Bounds on the lowest ²T₂ and ⁴T₁ levels of He₅⁷⁺ (centred tetrahedron, R = 1.25 bohr)

Three electrons move in the continuum around fixed nuclei: He(2), He(3), He(4) and He(5) form a regular tetrahedron, at a distance R from He(1) at its centre, where R = 1.25. In atomic units Ĥ = h₁ + h₂ + h₃ + 1/r₁₂ + 1/r₁₃ + 1/r₂₃, with h = −∇²/2 − 2/r_He(1) − 2/r_He(2) − 2/r_He(3) − 2/r_He(4) − 2/r_He(5). Energies omit the nuclear repulsion, 4·4/1.25 + 6·4/2.0412 ≈ 24.558. The point group is Td, with He(1) at (0, 0, 0) and He(2) at (0.72, 0.72, 0.72) and the others placed by symmetry. In each of the sectors ²T₂ (transforming like z) and ⁴T₁ (transforming like z(x² − y²)), the levels are E₀ ≤ E₁ ≤ …, with each multiplet counted once. Enclose E₀.

Bounds are rounded outwards (lower ones and ρ down, upper ones up). Percentage gaps come from the printed numbers.

The simplest bound unites the centres. With the hydrogen-like g_A = −∇²/2 − 10/r_A, h = (1/5)g_He(1) + (1/5)g_He(2) + (1/5)g_He(3) + (1/5)g_He(4) + (1/5)g_He(5), so dropping the repulsion and filling each g's shells gives at least −112.5 for doublets (1s² 2s) and −75 for quartets (1s 2s 2p). The states of h below −2.37 are counted by the eigenvalues above 1 of its Birman–Schwinger kernel. Expanding that in 1925 Sturmians, with a bound on the rest, shows that eigenvalue number 27 is at most 0.965, so there are only 26: 4×a₁ + 5×t₂ + 2×e + t₁. Gaussian orbitals |i⟩ approximate those, and 2×t₂ + a₁ + e more allow for correlation. Bounds on their residuals prove h ≥ Σ eᵢ|i⟩⟨i| − 2.37(1 − P), where P projects on all 35. These are the main ones used below, with their radius about the centre of charge, their mean inverse distance from each kind of centre (which shows where they sit) and their e:

orbital | √⟨r²⟩ | ⟨1/r_He(1)⟩ | ⟨1/r_He(2)⟩ | e
1a₁ | 0.802 | 2.04 | 0.83 | −8.417
1t₂ | 1.29 | 0.91 | 0.93 | −6.461
2a₁ | 1.39 | 1.39 | 0.86 | −5.559
2t₂ | 1.48 | 0.82 | 0.71 | −4.532
1e | 1.7 | 0.70 | 0.62 | −4.052

Without repulsion a configuration has its bare energy, the sum of its e. Bazley's projection restores part of the repulsion: by Cauchy–Schwarz, 1/r₁₂ is at least the operator that is (Q r₁₂ Q)⁻¹ on a set Q of orbital pairs and 0 elsewhere. One use of it is to split Ĥ into pairs, as half the sum of hᵢ + hⱼ + 2/rᵢⱼ. Each term is then above −13.503 (³T₂) as a triplet and −14.715 (¹A₁) as a singlet. That gives (3/4)(−13.503 − 14.715) ≥ −21.164 for doublets, which have on average 3/2 pairs of each kind, and (3/2)(−13.503) ≥ −20.255 for quartets, whose three pairs are all triplets. With the three projected repulsions kept together, a state with an electron outside P is only known to lie above the other two electrons' bound plus that electron's −2.37. That is a ceiling on the bounds, at −15.713 − 2.37 = −18.083 for doublets and −14.176 − 2.37 = −16.546 for quartets. With all pairs in Q, the sectors with the lowest bounds are:

sector | lowest configuration | bare | configurations | E₀ ≥
²T₂ | (1a₁)² 1t₂ | −8.417 − 8.417 − 6.461 = −23.295 | 1894 | −20.729
²A₁ | (1a₁)² 2a₁ | −8.417 − 8.417 − 5.559 = −22.393 | 703 | −19.802
²E | 1a₁ (1t₂)² | −8.417 − 6.461 − 6.461 = −21.339 | 1195 | −19.297
²T₁ | 1a₁ (1t₂)² | −8.417 − 6.461 − 6.461 = −21.339 | 1674 | −19.119
⁴T₁ | 1a₁ (1t₂)² | −8.417 − 6.461 − 6.461 = −21.339 | 816 | −19.386
⁴T₂ | 1a₁ 1t₂ 2a₁ | −8.417 − 6.461 − 5.559 = −20.437 | 832 | −18.464
⁴A₂ | (1t₂)³ | −6.461 − 6.461 − 6.461 = −19.383 | 262 | −17.682
⁴A₁ | 1a₁ 1t₂ 2t₂ | −8.417 − 6.461 − 4.532 = −19.410 | 279 | −17.543
⁴E | 1a₁ 1t₂ 2t₂ | −8.417 − 6.461 − 4.532 = −19.410 | 530 | −17.431

The next bare energies in ²T₂ are (1a₁)² 2t₂ at −21.366, 1a₁ (1t₂)² at −21.339 and 1a₁ 1t₂ 2a₁ at −20.437. The next bare energies in ⁴T₁ are 1a₁ 1t₂ 2t₂ at −19.410, 1a₁ 1t₂ 1e at −18.930 and (1t₂)² 2a₁ at −18.481. With Q limited to pairs of the lowest orbitals (51 s in all), the ceiling and the first two levels' bounds are:

orbitals | ²T₂ ceiling | E₀ ≥ | E₁ ≥ | ⁴T₁ ceiling | E₀ ≥ | E₁ ≥
4 | −18.200 | −20.925 | −20.363 | −16.605 | −19.519 | −18.768
5 | −18.138 | −20.861 | −20.301 | −16.586 | −19.492 | −18.749
8 | −18.131 | −20.836 | −19.201 | −16.578 | −19.468 | −18.261
11 | −18.130 | −20.828 | −19.186 | −16.576 | −19.454 | −17.630
18 | −18.113 | −20.786 | −19.144 | −16.561 | −19.421 | −17.524
26 | −18.111 | −20.778 | −19.132 | −16.559 | −19.415 | −17.502
30 | −18.088 | −20.740 | −19.102 | −16.549 | −19.395 | −17.486
35 | −18.083 | −20.729 | −19.088 | −16.546 | −19.386 | −17.472

For a normalized ψ of K symmetrized correlated Gaussians, λ = ⟨Ĥ⟩ is an upper bound and r = (Ĥ − λ)ψ is the residual. If λ < ρ ≤ E₁, then (Ĥ − E₀)(Ĥ − ρ) ≥ 0, which gives Temple's E₀ ≥ λ − ‖r‖²/(ρ − λ). Even with half its kinetic energy, h is certified to stay above −11.3. So with T the electrons' kinetic energy and any s > 0, Ĥ + c ≥ (T + s)/2 for c = 33.9 + s/2. Dividing the product by Ĥ + c discounts the residual's short wavelengths, and gives the weighted bound E₀ ≥ λ − μ(ρ + c)/(ρ − λ) for a certified μ ≥ 2⟨r|(T + s)⁻¹|r⟩. Both norms are rounded up far enough to cover the rounding of λ.

²T₂ has ρ = −19.088, s = 5 and c = 36.4:

K | λ | ‖r‖² | μ | Temple's bound | weighted bound | seconds
1 | −19.817 | 16.5 | 0.960 | −42.5 | −42.615 | 0.3
2 | −20.083 | 16.4 | 0.717 | −36.6 | −32.559 | 0.6
4 | −20.481 | 12.3 | 0.243 | −29.32 | −23.501 | 1.3
8 | −20.556 | 9.81 | 0.136 | −27.24 | −22.160 | 2.9
16 | −20.608 | 6.79 | 0.0573 | −25.08 | −21.261 | 6.6
32 | −20.629 | 3.67 | 0.0218 | −23.02 | −20.874 | 23
64 | −20.6376 | 2.65 | 0.00662 | −22.35 | −20.7116 | 100

In the last row ρ − λ = 1.5496, so the weighted bound subtracts 0.00662·17.312/1.5496 ≤ 0.0740.

⁴T₁ has ρ = −17.472, s = 5 and c = 36.4:

K | λ | ‖r‖² | μ | Temple's bound | weighted bound | seconds
1 | −18.703 | 17.0 | 0.834 | −32.6 | −31.527 | 0.3
2 | −19.012 | 15.5 | 0.496 | −29.1 | −25.109 | 0.5
4 | −19.227 | 13.2 | 0.226 | −26.75 | −21.665 | 1.2
8 | −19.310 | 9.04 | 0.0864 | −24.23 | −20.200 | 2.7
16 | −19.343 | 5.25 | 0.0296 | −22.15 | −19.643 | 6.8
32 | −19.3549 | 3.11 | 0.00787 | −21.01 | −19.4341 | 30
64 | −19.3579 | 1.93 | 0.00217 | −20.39 | −19.3797 | 100

In the last row ρ − λ = 1.8859, so the weighted bound subtracts 0.00217·18.928/1.8859 ≤ 0.0218.

Here are the lower bounds together. In brackets is each one's gap to the best upper bound, relative to the ionization energy (the ion's ground energy, from a separate trial function, less this level's upper bound: −15.649 + 20.637 = 4.988 for ²T₂) and the mean electron repulsion (1.902 for ⁴T₁).

method | ²T₂ | ⁴T₁
united centres | −112.5 (1842%) | −75 (2925%)
bare | −23.295 (53%) | −21.339 (104%)
pairs | −21.164 (11%) | −20.255 (47%)
Bazley, 35 orbitals | −20.729 (1.8%) | −19.386 (1.5%)
Temple | −22.35 (34%) | −20.39 (54%)
weighted | −20.7116 (1.5%) | −19.3797 (1.1%)
E₀ ∈ | [−20.7116, −20.6376] | [−19.3797, −19.3579]

⁴T₁ − ²T₂ is in [1.2579, 1.3537], and the first row whose bound on ⁴T₁ proves that order is "pairs". Adding at least 24.557 for the centres puts ²T₂ above 3.845, at least 9.845 above separated ground-state He⁺ + He⁺ + He⁺ + He²⁺ + He²⁺ (−2 − 2 − 2 = −6). Adding at least 24.557 for the centres puts ⁴T₁ above 5.177, at least 11.177 above separated ground-state He⁺ + He⁺ + He⁺ + He²⁺ + He²⁺. The lowest doublet is ²T₂, as the same methods give ²A₁ ≥ −19.802, ²E ≥ −19.297, ²T₁ ≥ −19.119 and at least −18.083 in every other sector. The lowest quartet is ⁴T₁, as the same methods give ⁴T₂ ≥ −18.464, ⁴A₂ ≥ −17.682, ⁴A₁ ≥ −17.543 and at least −17.431 in every other sector. The last trial functions have these means, which are not bounds (Σ runs over the electrons or their pairs, and equivalent centres are averaged):

state | kinetic energy | r₁₂ | Σ1/rᵢⱼ | Σ1/r_He(1) | Σ1/r_He(2)
²T₂ | 6.423 | 1.52 | 2.435 | 4.367 | 2.595
⁴T₁ | 7.432 | 1.78 | 1.902 | 3.578 | 2.692